A Delsarte–Yudin test of the cross-polytope in 9 dimensions as a ground state of 1/r² on S⁸

N = 18 classical particles lie on the unit sphere in ℝ⁹, and r is the chord between two. The energy E sums 1/r² over all 153 pairs, and E₀ is its minimum. The candidate is the vectors in ℝ⁹ with 1 entry ±1 and any others 0, normalized.

The bounds from lower degrees are rounded down.

A vector that shares j nonzero positions with a given one, i of them with the opposite sign, can be chosen in C(1, j) C(j, i) C(8, 1 − j) 2^(1 − j) ways, and the inner product is j − 2i.

With t = x·y = 1 − r²/2, a pair has f(t) = 1/(2 − 2t). The zonal polynomials of S⁸ are P₁ = t, P₂ = (9t² − 1)/8, P₃ = (11t³ − 3t)/8, P₄ = (143t⁴ − 66t² + 3)/80, … Decimals are calculated from unrounded values, and then rounded.
t | partners n | f | P₂ | P₃ | P₄
−1 | 1 | 1/4 | 1 | −1 | 1
0 | 16 | 1/2 | −1/8 | 0 | 3/80
So E/N = ½ Σ n f = 33/8. The candidate's structure factors S_k = 1 + Σ n P_k are S₁ = 0, S₂ = 0, S₃ = 0, S₄ = 13/5, so it's a 3-design. Any configuration's S_k are sums of squares, and for h = Σ c_k P_k,
2E/N = 18c₀ − h(1) + Σ n (f − h) + Σ_(k≥1) c_k S_k.
A bound needs h ≤ f and c₁, c₂, … ≥ 0.

Equality needs h to touch f at each of the candidate's values of t, tangentially except at −1. That takes degree 2, which the design's strength covers. The divided differences of f at −1, 0, 0 are
order 0: 1/4, 1/2, 1/2
order 1: 1/4, 1/2
order 2: 1/4
Newton's products expand as
t + 1 = 1 + P₁
(t + 1)t = 1/9 + P₁ + (8/9) P₂
So h = 19/36 + (1/2) P₁ + (2/9) P₂. The slack f − h = (1/4)(t + 1)t²/(1 − t) is nonnegative on [−1, 1).

Hence E₀/N ≥ (18c₀ − h(1))/2 = (18 × 19/36 − 5/4)/2. Both slack sums vanish exactly on the candidate, so it is a ground state, and E₀/N = 4.125000 exactly. Newton's products have no negative coefficient on P₁, P₂, …, so the proof works for every f with nonnegative derivatives: the candidate is universally optimal in Cohn and Kumar's sense.

Lower degrees give 4.01 (degree 1, contacts at −0.059).